Lowest energy at 3/2 flux quanta per cell in a square lattice with plane group p4mm

A spinless charge in the infinite plane has H = (−i∇ − A)² + V, with

V = 0.3 C₁ + 0.4 C₂ − 0.2 C₃ + 0.2 C₄
C₁ = cos x + cos y
C₂ = cos x cos y
C₃ = cos 2x + cos 2y
C₄ = cos 2x cos y + cos x cos 2y

Lengths are in units of a/2π and energies of (2πħ/a)²/2m, for a square of side a. Reciprocal vectors G = (h, j) have integer entries, and |G|² = h² + j². The field B = curl A is uniform, and B times the cell's area is 2π × 3/2. Bound the bottom E₀ of the spectrum.

Bounds are rounded outwards (lower ones down, upper ones up) unless marked ≈, and the factors exp(−X/2) and √(1 − exp(−X)) below are rounded up. Percentages come from the printed numbers.

The cell's area is 4π², so B ≈ 0.238732, and without V the Landau levels are (2n + 1)B. Term by term V ≥ −(0.3×2 + 0.4×1 + 0.2×2 + 0.2×2) = −1.8, and subdividing the cell proves V ≥ v = −1.01. Hence E₀ ≥ B + v ≥ −0.772. By the diamagnetic inequality, E₀ is also at least its value with no field, which plane waves put above −0.103. To mix the two, let K = (−i∇ − A)² ≥ B and write H = 0.5K + (0.5K + V). The bracket is at least the bottom of −0.5∇² + V, which plane waves put above −0.176. So E₀ ≥ 0.5B − 0.176 ≥ −0.057, better than either.

Let P project on the lowest Landau level. It turns a wave exp(iG·r) into exp(−X/2) times a unitary, with X = |G|²/2B. These are the waves of V and V²:

wave | G² | sum of coefficients' sizes ≤ | X | exp(−X/2) ≤
C₁ | 1 | 2 | 2.094 | 0.351
C₂ | 2 | 1 | 4.19 | 0.124
C₃ | 4 | 2 | 8.38 | 0.016
C₄ | 5 | 2 | 10.5 | 0.006
C₅ = cos 2x cos 2y | 8 | 1 | 16.8 | 0.001
C₆ = cos 3x + cos 3y | 9 | 2 | 18.8 | 0.001
C₉ = cos 4x + cos 4y | 16 | 2 | 33.5 | 0.001
C₁₀ = cos 4x cos y + cos x cos 4y | 17 | 2 | 35.6 | 0.001
C₁₁ = cos 3x cos 3y | 18 | 1 | 37.7 | 0.001
C₁₂ = cos 4x cos 2y + cos 2x cos 4y | 20 | 2 | 41.9 | 0.001

So ‖PVP‖ ≤ 0.6×0.351 + 0.4×0.124 + 0.4×0.016 + 0.4×0.006 = 0.269. Each wave leaks out of the level with amplitude √(1 − exp(−X)), so the squared coupling to higher levels is at most (0.6×0.937 + 0.4×0.993 + 0.4×1 + 0.4×1)² ≤ 3.096. It's also at most ‖PV²P‖, and
V² = 0.19 + 0.06 C₁ + 0.16 C₂ + 0.155 C₃ + 0.24 C₅ − 0.02 C₆ + 0.03 C₉ − 0.04 C₁₀ + 0.02 C₁₁ + 0.01 C₁₂
makes that at most 0.19 + 0.12×0.351 + 0.16×0.124 + 0.31×0.016 + 0.24×0.001 + 0.04×0.001 + 0.06×0.001 + 0.08×0.001 + 0.02×0.001 + 0.02×0.001 ≤ 0.258. The two blocks of H are at least B − 0.269 ≥ −0.0303 and 3B + v ≥ −0.2939. The 2×2 matrix with that diagonal and squared coupling 0.258 gives E₀ ≥ −0.687, which is no improvement. From above, the level's Gaussian state damps each wave by exp(−X). Centred at (1, 1)π, where C₁ ≈ −2.00, C₂ ≈ 1.00, C₃ ≈ 2.00 and C₄ ≈ −2.00, it gives E₀ ≤ 0.171.

The unitaries for (1, 0) and (0, 1) commute up to exp(±2πi × 2/3), so they reduce to 3×3 clock and shift matrices, times phases exp(iθ₁) and exp(iθ₂). Now let P keep N levels. At each θ, Ritz's method gives an upper bound. Any E < (2N + 1)B + v is a lower one if no eigenvalue falls below it on subtracting [PV²P − (PVP)²]/[(2N + 1)B + v − E] (Schur). The best state's energy is stationary in θ, so a grid of half-spacing δ misses it by at most ½Σ|V(G)|(|h| + |j|)²δ² ≈ 3.70δ², an allowance that the lower bounds include.

N | (2N + 1)B + v | E₀ ≥ | E₀ ≤ | width/(B − E₀) | allowance for θ | time
1 | −0.29 | −0.557 | 0.083 | 310% | 0.013 | 0.3 s
2 | 0.18 | −0.242 | 0.083 | 157% | 0.0014 | 2.6 s
4 | 1.14 | −0.036 | 0.070 | 51% | 0.0014 | 2.5 s
8 | 3.05 | 0.024 | 0.048 | 12% | 0.00015 | 5.9 s
20 | 8.78 | 0.03209 | 0.03221 | 0.058% | 1.7×10⁻⁵ | 18 s

So 0.03209 ≤ E₀ ≤ 0.03221, and the lattice lowers the energy by between 0.20652 and 0.20665. The lowest level's upper bound alone finds 75% of the proved 0.20652. At other fields:

flux quanta | B | E₀ | B − E₀
0 | 0 | [−0.103, −0.102] | [0.102, 0.103]
1 | 0.1592 | [−0.033, −0.032] | [0.191, 0.193]
3/2 | 0.238732 | [0.03209, 0.03221] | [0.20652, 0.20665]
4 | 0.6366 | [0.322, 0.324] | [0.312, 0.315]